A one-dimensional complex A₂B₂C with contact forces

The real line holds two bosons A of mass 2 and charge −1, two bosons B of mass 2 and charge 1 and one particle C of mass 1 and charge 1. H = Σpᵢ²/2mᵢ + Σgᵢⱼδ(xᵢ − xⱼ) over ten pairs (ħ = 1), with the charges' products g(AA) = 1, g(AB) = −1, g(AC) = −1, g(BB) = 1 and g(BC) = 1. Is A₂B₂C stable, and where is the bottom E of its spectrum?

Decimal bounds are rounded outwards (lower ones down, upper ones up). Percentages come from the printed bounds.

A pair of reduced mass μ has the cusp exp(−κ|x|), with κ = −μg: κ(AA) = −1 × 1 = −1, κ(AB) = 1 × 1 = 1, κ(AC) = 1 × 2/3 = 2/3, κ(BB) = −1 × 1 = −1 and κ(BC) = −1 × 2/3 = −2/3. So AB is bound at −½ × 1 × 1 = −1/2 and AC is bound at −½ × 2/3 × 1 = −1/3.

Hall–Post: the internal kinetic energy is the sum of the pairs' relative ones with weights (mᵢ + mⱼ)/9, and each weight divides that pair's energy. Dropping the AA, BB and BC repulsion leaves E ≥ −4 × (1/2)/(4/9) − 2 × (1/3)/(1/3) = −13/2 = −6.5000.

Barta: E is at least the least Hψ/ψ of any positive ψ. The product ψ of the ten cusps cancels every δ, and decays in each gap at the rate a = Σκ of the pairs spanning it. With vᵢ = −∂ᵢ ln ψ/mᵢ, the 16 orderings up to reflection have
ordering | a | v | Hψ/ψ = −Σ½mv²
AABBC | 5/3, 16/3, 5/3, 0 | −5/6, −11/6, 11/6, 5/6, 0 | −73/9
AABCB | 5/3, 16/3, 5/3, 1/3 | −5/6, −11/6, 11/6, 4/3, 1/6 | −25/3
AACBB | 5/3, 16/3, 8/3, 1/3 | −5/6, −11/6, 8/3, 7/6, 1/6 | −9
ABABC | 5/3, 0, 5/3, 0 | −5/6, 5/6, −5/6, 5/6, 0 | −25/9
ABACB | 5/3, 0, 5/3, 1/3 | −5/6, 5/6, −5/6, 4/3, 1/6 | −3
ABBAC | 5/3, 0, 1/3, 0 | −5/6, 5/6, −1/6, 1/6, 0 | −13/9
ABBCA | 5/3, 0, 1/3, 5/3 | −5/6, 5/6, −1/6, −4/3, 5/6 | −3
ABCAB | 5/3, 0, 0, 1/3 | −5/6, 5/6, 0, −1/6, 1/6 | −13/9
ABCBA | 5/3, 0, 0, 5/3 | −5/6, 5/6, 0, −5/6, 5/6 | −25/9
ACABB | 5/3, 1/3, 8/3, 1/3 | −5/6, 4/3, −7/6, 7/6, 1/6 | −13/3
ACBAB | 5/3, 1/3, 0, 1/3 | −5/6, 4/3, 1/6, −1/6, 1/6 | −5/3
BAABC | 1/3, 0, 5/3, 0 | −1/6, 1/6, −5/6, 5/6, 0 | −13/9
BAACB | 1/3, 0, 5/3, 1/3 | −1/6, 1/6, −5/6, 4/3, 1/6 | −5/3
BABAC | 1/3, 0, 1/3, 0 | −1/6, 1/6, −1/6, 1/6, 0 | −1/9
BACAB | 1/3, 0, 0, 1/3 | −1/6, 1/6, 0, −1/6, 1/6 | −1/9
BBAAC | 1/3, 8/3, 1/3, 0 | −1/6, −7/6, 7/6, 1/6, 0 | −25/9
The least value, in AACBB, proves E ≥ −9. The rate between AB and ABC is 0, so ψ is not normalizable and is no trial state.

The v need not be a gradient. Squaring ∂ᵢ + mᵢvᵢ proves E ≥ −max Σ½mv² whenever the separation speeds of two neighbours, before and after their exchange, add up to at least −2g: −2 for AA, 2 for AB, 2 for AC, −2 for BB and −2 for BC. The optimum rounds to this, with v reversed and negated in mirror images.
ordering | v | Σ½mv²
AABBC | 0, −0.96, 0.96, 0, 0 | 1.8432
AABCB | −0.01, −1.01, 0.88, 0.29, 0 | 1.83665
AACBB | 0, −0.84, 1.5, 0.09, 0 | 1.8387
ABABC | −0.94, −0.09, −0.01, 0.96, 0.16 | 1.8262
ABACB | −0.91, −0.05, 0.06, 1.4, 0.2 | 1.8542
ABBAC | −0.86, 0.47, −0.53, 0.5, 0.84 | 1.8442
ABBCA | −0.68, 0.68, 0, −1.11, 0.55 | 1.84335
ABCAB | −0.98, 0.22, −0.48, 0.18, 0.82 | 1.8288
ABCBA | −0.68, 0.68, 0, −0.68, 0.68 | 1.8496
ACABB | −0.85, 0.08, −0.26, 1.03, 0.03 | 1.8551
ACBAB | −0.77, 0.75, −0.55, 0.16, 0.8 | 1.84225
BAABC | −0.74, 0.41, −0.59, 0.88, 0.09 | 1.84225
BAACB | −0.68, 0.46, −0.54, 1.31, 0.1 | 1.83365
BABAC | −0.92, −0.25, 0.06, 0.59, 1.07 | 1.83305
BACAB | −0.95, −0.15, 0, 0.15, 0.95 | 1.85
BBAAC | 0, −0.93, 0.76, −0.24, 0.83 | 1.84455
In BBAAC, for instance, BB has 2 × (−0.93) = −1.86, BA has 1.69 + 0.31 = 2 with BABAC, AA has 2 × (−1) = −2 and AC has 1.07 + 0.93 = 2 with BBACA. Hence E ≥ −1.8551.

For an upper bound, let the rate in a gap depend freely on the two groups that it separates: a = 1.7 for A–AB₂C, 1.1 for B–A₂BC, 0.51 for C–A₂B₂, 4.2 for A₂–B₂C, 1 for AB–ABC, 1.2 for AC–AB₂, 2.8 for B₂–A₂C and 2.1 for BC–A₂B.
ordering | probability | v | Σ½mv² | contacts Σga
AABBC | 0.0180 | −0.85, −1.25, 1.05, 0.795, 0.51 | 4.150 | 1.7 − 4.2 + 2.1 + 0.51 = 0.11
AABCB | 0.0083 | −0.85, −1.25, 1.05, 1, 0.55 | 4.190 | 1.7 − 4.2 + 2.1 + 1.1 = 0.7
AACBB | 0.0063 | −0.85, −1.25, 1.4, 0.85, 0.55 | 4.290 | 1.7 − 4.2 + 2.8 + 1.1 = 1.4
ABABC | 0.0755 | −0.85, 0.35, −0.55, 0.795, 0.51 | 1.910 | −1.7 − 1 − 2.1 + 0.51 = −4.29
ABACB | 0.0350 | −0.85, 0.35, −0.55, 1, 0.55 | 1.950 | −1.7 − 1 − 2.1 + 1.1 = −3.7
ABBAC | 0.1321 | −0.85, 0.35, −0.1, 0.345, 0.51 | 1.104 | −1.7 + 1 − 1.2 − 0.51 = −2.41
ABBCA | 0.0396 | −0.85, 0.35, −0.1, −0.5, 0.85 | 1.703 | −1.7 + 1 + 1.2 − 1.7 = −1.2
ABCAB | 0.0735 | −0.85, 0.35, 0, −0.05, 0.55 | 1.150 | −1.7 + 1 − 1 − 1.1 = −2.8
ABCBA | 0.0238 | −0.85, 0.35, 0, −0.35, 0.85 | 1.690 | −1.7 + 1 + 1 − 1.7 = −1.4
ACABB | 0.0219 | −0.85, 0.5, −0.8, 0.85, 0.55 | 2.513 | −1.7 − 1.2 − 2.8 + 1.1 = −4.6
ACBAB | 0.0613 | −0.85, 0.5, 0.1, −0.05, 0.55 | 1.163 | −1.7 + 1.2 − 1 − 1.1 = −2.6
BAABC | 0.1167 | −0.55, 0.05, −0.55, 0.795, 0.51 | 1.370 | −1.1 + 1 − 2.1 + 0.51 = −1.69
BAACB | 0.0541 | −0.55, 0.05, −0.55, 1, 0.55 | 1.410 | −1.1 + 1 − 2.1 + 1.1 = −1.1
BABAC | 0.2042 | −0.55, 0.05, −0.1, 0.345, 0.51 | 0.5641 | −1.1 − 1 − 1.2 − 0.51 = −3.81
BACAB | 0.0568 | −0.55, 0.05, 0, −0.05, 0.55 | 0.6100 | −1.1 − 1 − 1 − 1.1 = −4.2
BBAAC | 0.0729 | −0.55, −0.85, 0.8, 0.345, 0.51 | 1.914 | 1.1 − 2.8 + 1.2 − 0.51 = −1.01
The unrounded entries give E ≤ −1.3102, and sums of 3, 8 and 24 such functions, with identical particles told apart and then symmetrized, give −1.3423, −1.3837 and −1.4241 (2.3 s).

Against E ≤ −1.4241, relative gaps are 356% for Hall–Post, 532% for Barta and 29% for the unrounded v, whose bound is −1.8409 (20 ms). Dropping the AA repulsion lowers that to −2.280. Dropping the BB repulsion lowers that to −2.210. Dropping the BC repulsion lowers that to −2.424.

The same bound on the fragments gives thresholds of at least −1.5742 for C + A₂B₂, at least −1.3160 for B + A₂BC, at least −1.2223 for AC + AB₂, at least −1.2006 for AB + ABC, at least −0.9967 for A + AB₂C, at least −0.8889 for BC + A₂B, at least −0.6724 for B₂ + A₂C and 0 for A₂ + B₂C. The upper bound is not below the value for C + A₂B₂, so stability is left open.